The lowest band of a two-dimensional electron in a reversing magnetic field

H = −∂²/∂x² + (−i∂/∂y − A(x))² acts in the continuum plane. The field B = A′ is −1 for x < 0, 2 for 0 < x < 0.5 and 1 for x > 0.5, and A(0) = 0. Enclose E, the bottom of the spectrum.

Bounds are rounded outwards (lower ones down, upper ones up), and the least values of G and the parabolas' minima are rounded down. Gaps come from the printed numbers.

Here A = −x, 2x and x + 0.5 in turn. For ψ = e^(iky)f(x), the potential for f is (A − k)², with lowest level E(k). The commutator of the two velocities gives H ≥ B ≥ −1. Dropping the field altogether gives 0.

From above, take f = 6 − x − x² on −3 < x < 2, and 0 elsewhere.
x | ∫f² | ∫f′² | ∫Af² | ∫A²f²
−3 to 0 | 711/10 | 21 | 1431/20 | 3564/35
0 to 0.5 | 3859/240 | 7/6 | 7379/960 | 16801/3360
0.5 to 2 | 1359/80 | 39/2 | 3087/128 | 2007/56
The best k is ⟨A⟩ ≈ 0.9922, with energy 0.4000 + 1.3696 − 0.9845, so E ≤ 0.786.

At k = 0.9, for any continuous F, expanding ∫(f′ + Ff)² ≥ 0 bounds E(k) by the least of G = F′ − F² + (A − 0.9)².
x | F | G | least
below −2 | 0.56 + 0.9x | 1.3964 + 0.792x + 0.19x² | 0.571
−2 to −1.75 | 0.52 + 0.88x | 1.4196 + 0.8848x + 0.2256x² | 0.552
−1.75 to −1.5 | 0.52 + 0.88x | 1.4196 + 0.8848x + 0.2256x² | 0.562
−1.5 to −1.25 | 0.46 + 0.84x | 1.4384 + 1.0272x + 0.2944x² | 0.560
−1.25 to −1 | 0.36 + 0.76x | 1.4404 + 1.2528x + 0.4224x² | 0.534
−1 to −0.75 | 0.28 + 0.68x | 1.4116 + 1.4192x + 0.5376x² | 0.530
−0.75 to −0.5 | 0.22 + 0.6x | 1.3616 + 1.536x + 0.64x² | 0.569
−0.5 to −0.25 | 0.12 + 0.4x | 1.1956 + 1.704x + 0.84x² | 0.553
−0.25 to 0 | 0.05 + 0.12x | 0.9275 + 1.788x + 0.9856x² | 0.542
0 to 0.25 | 0.05 + 0.4x | 1.2075 − 3.64x + 3.84x² | 0.537
0.25 to 0.5 | −0.01 + 0.64x | 1.4499 − 3.5872x + 3.5904x² | 0.553
0.5 to 0.75 | −0.01 + 0.64x | 0.7999 − 0.7872x + 0.5904x² | 0.537
0.75 to 1 | −0.01 + 0.64x | 0.7999 − 0.7872x + 0.5904x² | 0.541
1 to 1.25 | 0.03 + 0.6x | 0.7591 − 0.836x + 0.64x² | 0.563
1.25 to 1.5 | 0.23 + 0.44x | 0.5471 − 1.0024x + 0.8064x² | 0.554
above 1.5 | −0.61 + x | 0.7879 + 0.42x | 1.417
So E(0.9) ≥ 0.530, against an uncertified estimate of 0.669.

Outside −2.5 ≤ k ≤ 3.5, |A − k| ≥ 2.5 for 0 ≤ x ≤ 0.5. Any zero of A − k then has 2.5 magnetic lengths of uniform field on each side. Cut out with Neumann ends, that oscillator starts above 0.98|B|, and the potential is higher everywhere else, so E(k) ≥ 0.98. In between, E(k) − k² is a minimum of functions linear in k, so it's concave and lies above its chords. Fine step potentials bound E(k) at each node:
k | E(k) ≥ | parabola below E back to the last node (rounded) | its minimum
−2.5 | 10.187 | – | –
0.3 | 0.927 | k² − 1.1071k + 1.1691 | 0.927 at 0.3
0.8 | 0.679 | k² − 1.5960k + 1.3158 | 0.678 at 0.80
0.92 | 0.668 | k² − 1.8117k + 1.4883 | 0.667 at 0.91
1 | 0.669 | k² − 1.9075k + 1.5765 | 0.666 at 0.954
1.1 | 0.679 | k² − 2.0000k + 1.6690 | 0.669 at 1
1.5 | 0.786 | k² − 2.3325k + 2.0348 | 0.674 at 1.17
2.2 | 0.966 | k² − 3.4429k + 3.7003 | 0.736 at 1.72
2.8 | 0.997 | k² − 4.9483k + 7.0123 | 0.890 at 2.47
3.5 | 0.999 | k² − 6.2971k + 10.7890 | 0.875 at 3.15
The weakest stretch, 0.92 to 1, gives E ≥ 0.666.

Finite elements at k = 0.945 give E ≤ 0.667899. Adding nodes where the bound is weakest, with each E(k) bounded to five places:
nodes | weakest k | lower | gap/max abs(B) | seconds
2 | 1.27 | −4.0 | 2.3 | 1
4 | 1.48 | 0.44 | 0.11 | 2
7 | 0.83 | 0.641 | 0.013 | 3
11 | 0.94 | 0.66774 | 8.0e-5 | 4
13 | 0.94 | 0.667809 | 4.5e-5 | 5
With 13 nodes, the parabolas stay above the unrounded upper bound outside [0.92, 0.96], so any minimizing k lies there.

At k = 0.945, ⟨x⟩ ≈ −0.29, ⟨(A − k)²⟩ ≈ 0.363 and E″ ≈ 1.0, and the regions hold 0.6169, 0.1706 and 0.2125 of the state (uncertified). The band dips at least 0.332 below the bulk Landau level 1.